Is there a bond in the 4dπ state of LiH³⁺?

An electron in ℝ³ has H = −½Δ − 3/r_A − 1/r_B in atomic units, with A and B fixed R apart. In ξ = (r_A+r_B)/R and η = (r_B−r_A)/R, the level that becomes 4d in the united atom, 4dπ, has axial angular momentum m = 1, one node in ξ and one node in η. With its energy E(R), does W = E + 3/R have a well, or dip under its limit at infinite R?

Bounds are rounded outwards (lower ones down, upper ones up), with distances after "good to" rounded up. The percentage and the limit on t come from the printed numbers, and are rounded down.

3pπ and 4dπ never cross, so at large R they end at −1/2 (n = 3 on A) and −9/32 (n = 4 on A), 4dπ with parabolic numbers n₁ = 1, n₂ = 1. There W ≈ −9/32 + 2/R + 40/(3R³) (uncertified), which repels at long range through the charges 1 and 2 of the fragments.

With E = −2p²/R², 2r_Ar_B(H−E) is the sum of X = −∂(ξ²−1)∂ + 1/(ξ²−1) + p²(ξ²−1) − 4Rξ on ξ > 1 and Y = −∂(1−η²)∂ + 1/(1−η²) + p²(1−η²) − 2Rη on |η| < 1. X's second eigenvalue α and Y's second β grow with p and cancel at the level, so 4dπ lies above a trial energy exactly when α + β > 0 there. On Laguerre and Legendre series, X and Y are diagonal plus a sum of squares. Dropping the squares beyond a cut gives exact floors under α and β, and zeroing the coefficients beyond it gives ceilings. At R = 59.1, cuts at N Laguerre and L Legendre terms give:
N | L | W ≥ | W ≤ | above −9/32?
3 | 9 | −0.5157 | −0.1805 | undecided
3 | 11 | −0.3392 | −0.2136 | undecided
3 | 13 | −0.2954 | −0.2344 | undecided
3 | 15 | −0.2647 | −0.2439 | yes
3 | 17 | −0.2501 | −0.2467 | yes
3 | 19 | −0.2477 | −0.2472 | yes

By the virial theorem the product RE falls as R grows, with slope −⟨−½Δ⟩. So a floor under E at R keeps W ≥ −9/32 inwards as far as (RE + 3)/(−9/32). From R = 80:
E(80) ≥ −0.294, so RW ≥ 80×(−0.294) + 3 = −20.52, good to 73.
E(73) ≥ −0.295, so RW ≥ 73×(−0.295) + 3 = −18.535, good to 66.
E(66) ≥ −0.297, so RW ≥ 66×(−0.297) + 3 = −16.602, good to 59.1.
E(59.1) ≥ −0.299, so RW ≥ 59.1×(−0.299) + 3 = −14.6709, good to 52.2.
E(52.2) ≥ −0.301, so RW ≥ 52.2×(−0.301) + 3 = −12.7122, good to 45.2.
E(45.2) ≥ −0.304, so RW ≥ 45.2×(−0.304) + 3 = −10.7408, good to 38.2.
E(38.2) ≥ −0.308, so RW ≥ 38.2×(−0.308) + 3 = −8.7656, good to 31.2.
E(31.2) ≥ −0.313, so RW ≥ 31.2×(−0.313) + 3 = −6.7656, good to 24.1.
E(24.1) ≥ −0.322, so RW ≥ 24.1×(−0.322) + 3 = −4.7602, good to 17.
E(17) ≥ −0.339, so RW ≥ 17×(−0.339) + 3 = −2.763, good to 9.9.
E(9.9) ≥ −0.375, so RW ≥ 9.9×(−0.375) + 3 = −0.7125, good to 2.6.
E(2.6) ≥ −0.492, so RW ≥ 2.6×(−0.492) + 3 = 1.7208, which isn't negative.
These 12 steps (0.1 s) prove W ≥ −9/32 for all R ≤ 80. They exclude neither a well above −9/32 nor one beyond 80. The 2/R alone would allow steps of 2/(9/32) ≈ 7.11; the first is 7, and the shortest but the last 6.9.

At R = 59.1, E ≤ −0.29811 lies at least 0.0168 under −9/32, which is at least 33% of the repulsion 3/59.1. Multiplying both charges by t and dividing R by t multiplies E by t² and the repulsion by t³, so 4dπ would dip under its limit for t < 0.33.